Order of two Bloch levels at M in a tetragonal lattice with space group P4₂/n

A particle in the infinite continuum has H = −∇² + V, with

V = −0.1 C₁ − 0.1 C₂ − 0.1 C₃ − 0.2 C₄
C₁ = cos 2z
C₂ = sin x sin z + sin y sin z
C₃ = sin x sin 2z − sin y sin 2z
C₄ = cos x cos y cos z

The coordinates are the phases bᵢ·r of the cell's reciprocal basis, so ∇² = ∂x² + ∂y² + 0.25∂z², with energies in units of ħ²b₁²/2m. Reciprocal vectors G = (h, j, l) have integer entries, and |G|² = h² + j² + 0.25l².

At Bloch vector k = (1/2, 1/2, 0), sector A is even under (x, y, z) → (−x, −y, −z), and odd under (x + π, y + π, −z). Sector B is odd under (y, −x + π, −z + π). Bound their lowest levels, E_A and E_B, and Δ = E_B − E_A.

Bounds are rounded outwards (lower ones down, upper ones up), and each term in a sum's upper bound is rounded up. Percentages and bounds on Δ come from the printed numbers.

Term by term V ≥ −(0.1×1 + 0.1×2 + 0.1×2 + 0.2×1) = −0.7, and subdividing the cell proves V ≥ v = −0.301.

Sector A has symmetrized waves of kinetic energy 0.5, 0.75, 0.75, …, of which eleven are needed.

function | kinetic energy t | mean square
f₁ = cos(x/2 + y/2) | 0.5 | 1/2
f₂ = cos(x/2 + y/2) cos z | 0.75 | 1/4
f₃ = cos(x/2 + y/2) cos 2z | 1.5 | 1/4
f₄ = sin(x/2 − y/2) sin 2z | 1.5 | 1/4
f₅ = sin(3x/2 + y/2) sin z | 2.75 | 1/4
f₆ = cos(3x/2 − y/2) cos z | 2.75 | 1/4
f₇ = sin(x/2 + 3y/2) sin z | 2.75 | 1/4
f₈ = cos(x/2 − 3y/2) cos z | 2.75 | 1/4
f₉ = sin(3x/2 + y/2) sin 2z | 3.5 | 1/4
f₁₀ = sin(x/2 + 3y/2) sin 2z | 3.5 | 1/4
f₁₁ = cos(3x/2 + 3y/2) cos z | 4.75 | 1/4

C₁f₁ = f₃
C₂f₁ = (1/2) f₅ + (1/2) f₇
C₃f₁ = f₄ + (1/2) f₉ − (1/2) f₁₀
C₄f₁ = (1/4) f₂ + (1/4) f₆ + (1/4) f₈ + (1/4) f₁₁
Vf₁ = −0.05 f₂ − 0.1 f₃ − 0.1 f₄ − 0.05 f₅ − 0.05 f₆ − 0.05 f₇ − 0.05 f₈ − 0.05 f₉ + 0.05 f₁₀ − 0.05 f₁₁

So f₁ has energy θ = 0.5, and squared couplings (after normalization) w₂ = 0.05²/2 = 0.00125, w₃ = 0.1²/2 = 0.005, w₄ = 0.1²/2 = 0.005, w₅ = 0.05²/2 = 0.00125, w₆ = 0.05²/2 = 0.00125, w₇ = 0.05²/2 = 0.00125, w₈ = 0.05²/2 = 0.00125, w₉ = 0.05²/2 = 0.00125, w₁₀ = 0.05²/2 = 0.00125 and w₁₁ = 0.05²/2 = 0.00125. W = V − v is nonnegative with mean 0.301 in f₁, so Cauchy–Schwarz gives W ≥ |Wf₁⟩⟨Wf₁|/⟨f₁, Wf₁⟩ (Aronszajn). This rank-one term lifts the lowest level of −∇² + v from 0.199 to at least E, for any E between that and the next level, 0.449, at which Σ w/(t + v − E) ≤ 0.301²/(E − 0.199) − 0.301. At E = 0.431 the left side is 0.00125/0.018 + 0.01/0.768 + 0.005/2.018 + 0.0025/2.768 + 0.00125/4.018 ≤ 0.0695 + 0.0131 + 0.0025 + 0.0010 + 0.0004 = 0.0865 and the right is at least 0.0895, so E_A ≥ 0.431. V averages −0.05 in f₂, so f₁ + u f₂ has energy (0.5 − 0.05 u + 0.35 u²)/(1 + 0.5 u²), and u = 0.24 gives E_A ≤ 0.494.

Sector B starts at t = 0.5, 0.75, 0.75, …, of which eleven are needed.

function | t | mean square
g₁ = sin(x/2 + y/2) − cos(x/2 − y/2) | 0.5 | 1
g₂ = sin(x/2 + y/2) sin z − cos(x/2 − y/2) sin z | 0.75 | 1/2
g₃ = sin(x/2 + y/2) cos z + cos(x/2 − y/2) cos z | 0.75 | 1/2
g₄ = sin(x/2 + y/2) cos 2z − cos(x/2 − y/2) cos 2z | 1.5 | 1/2
g₅ = cos(3x/2 + y/2) cos z + sin(x/2 − 3y/2) cos z | 2.75 | 1/2
g₆ = cos(3x/2 + y/2) sin z − sin(x/2 − 3y/2) sin z | 2.75 | 1/2
g₇ = sin(3x/2 − y/2) sin z + cos(x/2 + 3y/2) sin z | 2.75 | 1/2
g₈ = sin(3x/2 − y/2) cos z − cos(x/2 + 3y/2) cos z | 2.75 | 1/2
g₉ = cos(3x/2 + y/2) sin 2z + sin(x/2 − 3y/2) sin 2z | 3.5 | 1/2
g₁₀ = sin(3x/2 − y/2) sin 2z − cos(x/2 + 3y/2) sin 2z | 3.5 | 1/2
g₁₁ = sin(3x/2 + 3y/2) cos z − cos(3x/2 − 3y/2) cos z | 4.75 | 1/2

C₁g₁ = g₄
C₂g₁ = −g₂ − (1/2) g₆ − (1/2) g₇
C₃g₁ = −(1/2) g₉ − (1/2) g₁₀
C₄g₁ = −(1/4) g₃ − (1/4) g₅ + (1/4) g₈ + (1/4) g₁₁
Vg₁ = 0.1 g₂ + 0.05 g₃ − 0.1 g₄ + 0.05 g₅ + 0.05 g₆ + 0.05 g₇ − 0.05 g₈ + 0.05 g₉ + 0.05 g₁₀ − 0.05 g₁₁

Here θ = 0.5, and w₂ = 0.1²/2 = 0.005, w₃ = 0.05²/2 = 0.00125, w₄ = 0.1²/2 = 0.005, w₅ = 0.05²/2 = 0.00125, w₆ = 0.05²/2 = 0.00125, w₇ = 0.05²/2 = 0.00125, w₈ = 0.05²/2 = 0.00125, w₉ = 0.05²/2 = 0.00125, w₁₀ = 0.05²/2 = 0.00125 and w₁₁ = 0.05²/2 = 0.00125. Now W has mean 0.301, and E = 0.4 lies between 0.199 and 0.449. The sum is 0.00625/0.049 + 0.005/0.799 + 0.005/2.049 + 0.0025/2.799 + 0.00125/4.049 ≤ 0.128 + 0.007 + 0.003 + 0.001 + 0.001 = 0.140, against 0.301²/0.201 − 0.301 ≥ 0.149, so E_B ≥ 0.4. V averages 0.05 in g₂, so g₁ + u g₂ has energy (0.5 + 0.1 u + 0.4 u²)/(1 + 0.5 u²), and u = −0.32 gives E_B ≤ 0.49.

So far −0.094 ≤ Δ ≤ 0.059, which leaves the order open. Now let P project on a sector's n functions of least kinetic energy, listed above or not. Ritz's upper bound ignores the rest. Schur's lower bound keeps the couplings to them, but lowers V to −0.301 among them. Aronszajn's lowers W = V + 0.301 ≥ 0 to WP(PWP)⁻¹PW, and also bounds the second level, which Temple's inequality needs.

sector | n | Ritz (upper) | Schur | Aronszajn | Temple | (upper − best lower)/splitting | time
A | 1 | 0.500 | 0.426 | 0.431 | no bound | 803% | 3 ms
A | 3 | 0.494 | 0.475 | 0.476 | 0.389 | 210% | 3 ms
A | 7 | 0.4837 | 0.4797 | 0.4798 | 0.4368 | 45% | 3 ms
A | 17 | 0.48058 | 0.48017 | 0.48018 | 0.47256 | 4.7% | 4 ms
A | 42 | 0.4802023 | 0.4802011 | 0.4802011 | 0.4801591 | 0.014% | 8 ms
A | 101 | 0.48020122 | 0.48020121 | 0.48020121 | 0.48020092 | 0.00012% | 21 ms
B | 1 | 0.500 | 0.387 | 0.402 | no bound | 1141% | 3 ms
B | 3 | 0.4788 | 0.4697 | 0.4700 | 0.4196 | 102% | 3 ms
B | 7 | 0.4751 | 0.4711 | 0.4712 | 0.4338 | 45% | 3 ms
B | 17 | 0.47196 | 0.47158 | 0.47158 | 0.46530 | 4.4% | 4 ms
B | 42 | 0.4716114 | 0.4716101 | 0.4716102 | 0.4715726 | 0.014% | 6 ms
B | 101 | 0.47161025 | 0.47161023 | 0.47161023 | 0.47161000 | 0.00023% | 21 ms

Hence −0.00859099 ≤ Δ ≤ −0.00859096, and B is lower. Among all the levels at this k (uncertified), E_A is shared by bands 3 and 4 and E_B is shared by bands 1 and 2.

First-order perturbation theory gives Δ = 0, missing the splitting. Second order gives 0.5 − 0.00125/0.25 − 0.01/1 − 0.005/2.25 − 0.0025/3 − 0.00125/4.25 ≈ 0.48165 for A, which is provably too high, by about 17% of |Δ|. For B it gives 0.5 − 0.00625/0.25 − 0.005/1 − 0.005/2.25 − 0.0025/3 − 0.00125/4.25 ≈ 0.46665, which is provably too low, by about 58% of |Δ|.

Against E_A ≈ 0.480201, at n = 7 the Ritz value, 0.483615, is 0.003414 too high and the Schur bound, 0.479757, is 0.000444 too low. The omitted part of the state has mean kinetic energy 3.0 and mean potential −0.01 (uncertified), where the bound assumes −0.301. Giving every omitted function the least of their kinetic energies, 2.75, makes the Schur bound 0.479004, which multiplies its error by 2.7. Using the floor −0.7 instead makes the Schur bound 0.478911, which multiplies its error by 2.9.